Weighted clusters for the transverse-field Ising ferromagnet on a modulated body-centred cubic lattice, J = (−0.5, −1), h = 3.5

Spins 1/2 with Pauli matrices X, Y, Z sit on an infinite body-centred cubic lattice with a periodic pattern of couplings. Its 3D cell has four sites (A1, A2, B, C), and B(−1,0,0) is B shifted by (−1,0,0) cells. Each cell's 16 bonds form two symmetry classes:
class 1, J₁ = −0.5: A1–B, A1–B(−1,0,0), A1–B(0,1,0), A1–B(−1,1,0), A2–B, A2–B(−1,0,0), A2–B(0,0,1), A2–B(−1,0,1) (making a connected net)
class 2, J₂ = −1: A1–C, A1–C(1,0,0), A1–C(0,0,−1), A1–C(1,0,−1), A2–C, A2–C(1,0,0), A2–C(0,−1,0), A2–C(1,−1,0) (making a connected net)
H = Σ J ZᵢZⱼ − h Σ Xᵢ counts each bond once, with h = 3.5. Bound the ground-state energy per site, e.

Bounds are rounded outwards (lower ones down, upper ones up). Gaps and percentages come from the printed numbers.

Let z₁, z₂ be the means of ⟨ZZ⟩ over each class and x(A), x(B), x(C) those of ⟨X⟩ over each letter's sites. Then e = −z₁ − 2z₂ − 1.75 x(A) − 0.875 x(B) − 0.875 x(C). A site's X term anticommutes with its half of its bonds, of norm 3 at an A site, 2 at a B site and 4 at a C site. Their squares add, so e ≥ −(1/2)√(3.5² + 3²) − (1/4)√(3.5² + 2²) − (1/4)√(3.5² + 4²) ≥ −4.6415.

Any state bounds e from above. These repeat a unit along the given cell vectors, perhaps with commuting or disjoint gates on top, so that interval arithmetic can evaluate them on the infinite lattice.
optimized unit | repeated by | e ≤
four unentangled spins | (1,0,0) (0,1,0) (0,0,1) | −4.0598
four spins with 16 commuting gates exp(−iθSᶻSᶻ), one a bond, in local axes | (1,0,0) (0,1,0) (0,0,1) | −4.0712
one 16-site cluster | (1,1,−1) (1,0,1) (1,−1,−1) | −4.0656
one 16-site cluster joined by four 4-site gates | (1,1,−1) (1,0,1) (1,−1,−1) | −4.0684

For Anderson's cluster bound, spread one cell's total couplings, −4 for z₁, −8 for z₂, −7 for x(A), −3.5 for x(B) and −3.5 for x(C), over the matching terms in a cluster, to make an operator W. Averaged over its symmetry copies, ⟨W⟩ = 4e in the ground state, so e ≥ λ/4 for its lowest eigenvalue λ. The weights can be tuned, and other terms added with weights that cancel over equivalent places, since neither changes that average. These are five of 38 clusters tried with tuned weights, each the best trade-off of bound and simplicity in its size range, except III, picked as a weaker contrast:
I, a square with two of its 20 neighbours: A1, B, A2, C(1,0,0), A1(1,0,0), A2(1,0,0)
II, a square with four of its 20 neighbours: A1, B, A2, C(1,0,0), A1(1,0,0), A2(1,0,0), C(1,−1,0), C(1,0,−1)
III, a class-2 square with four of its 22 neighbours: A1, C, A1(−1,0,0), C(0,0,−1), B, B(0,1,0), B(−2,0,0), B(−2,1,0)
IV, A1 with its eight neighbours and two further sites: A1, B, B(−1,0,0), B(0,1,0), B(−1,1,0), A1(1,0,0), A1(−1,0,0), C, C(1,0,0), C(0,0,−1), C(1,0,−1)
V, a class-1 square with ten of its 22 neighbours: A1, B, A1(0,−1,0), B(−1,0,0), A2, A2(0,0,−1), C, C(1,0,0), C(0,−1,0), C(0,0,−1), C(1,−1,0), C(1,0,−1), C(0,−1,−1), C(1,−1,−1)

The table has certified lower bounds on e, with the number of free weights in brackets. The gap is from a row's best bound to the best trial state's energy, relative to that energy's magnitude, 4.0712.
cluster | sites | bonds by class | equal weights | tuned weights | added pair terms | added three-site terms | gap | seconds
I | 6 | 4+4 | −4.1809 | none free | none free | none free | 2.7% | <0.1
II | 8 | 4+8 | −4.1573 | −4.1282 (2) | −4.1244 (7) | −4.1242 (23) | 1.3% | 0.7
III | 8 | 4+4 | −4.1675 | none free | none free | none free | 2.4% | 0.2
IV | 11 | 8+8 | −4.1476 | −4.0948 (3) | −4.0943 (7) | −4.0942 (28) | 0.56% | 2
V | 14 | 8+16 | −4.0886 | none free | none free | not run | 0.43% | 5

Number the sites of IV from 1 to 11. Each row's terms share its weight evenly.
for | terms | equal weight | mean in a ground state of that W | tuned weight
z₁ | 1–2, 1–3, 1–4, 1–5 | −2 | 0.541 | −3.8
z₁ | 2–6, 3–7, 4–6, 5–7 | −2 | 0.453 | −0.2
z₂ | 1–8, 1–9, 1–10, 1–11 | −4 | 0.712 | −7.4
z₂ | 6–9, 6–11, 7–8, 7–10 | −4 | 0.589 | −0.6
x(A) | 1 | −7/3 | 0.504 | −6.6
x(A) | 6, 7 | −14/3 | 0.734 | −0.4
x(B) | 2, 3, 4, 5 | −3.5 | 0.789 | −3.5
x(C) | 8, 9, 10, 11 | −3.5 | 0.582 | −3.5
Equal weights let x(A) be 0.504 on site 1 but 0.734 on the equivalent site 6. Tuning gives these two terms the weights −6.6 and −0.20, and both means become 0.626 in a mixture of the tuned W's lowest states. With these rounded weights, interval Cholesky factorization proves W ≥ −16.3792, so e ≥ −4.0948.

The best lower bound is the table's entry for V with equal weights, whose certificate isn't printed. So −4.0886 ≤ e ≤ −4.0712, which is 0.0114 to 0.0288 below the unentangled state's −4.0598. Quantum Monte Carlo on 1152 sites at temperature 1/10 gives an uncertified −4.0730 ± 0.0010.
uncertified mean | optimum of cluster V | best trial state | difference × coefficient in e
z₁ | 0.5263 | 0.5452 | −0.0189
z₂ | 0.6750 | 0.7033 | −0.0566
x(A) | 0.6180 | 0.5955 | 0.0394
x(B) | 0.7579 | 0.7411 | 0.0147
x(C) | 0.5342 | 0.4903 | 0.0384
The last column adds up to 0.0170, which differs from cluster V's gap of 0.0174 owing to rounding.

Retuning cluster IV, without added terms, at other values of h gives these bounds, beside some of its uncertified means:
h | e ≥ | x(A) | x(B) | x(C)
0.5 | −3.0222 | 0.08 | 0.12 | 0.06
1.5 | −3.1992 | 0.25 | 0.36 | 0.19
2.5 | −3.5533 | 0.43 | 0.58 | 0.34
4.5 | −4.8450 | 0.82 | 0.92 | 0.81
5.5 | −5.7367 | 0.91 | 0.97 | 0.92
7.5 | −7.6509 | 0.96 | 0.99 | 0.98
Used as a trial state at another h, the original ground state has energy e + (−0.5 x(A) − 0.25 x(B) − 0.25 x(C))(h − 3.5), which can't be below that row's bound. Since e ≤ −4.0712, h = 4.5 gives 0.5 x(A) + 0.25 x(B) + 0.25 x(C) ≤ (−4.8450 + 4.0712)/(−1) ≤ 0.774 and h = 2.5 gives 0.5 x(A) + 0.25 x(B) + 0.25 x(C) ≥ (−3.5533 + 4.0712)/1 ≥ 0.517.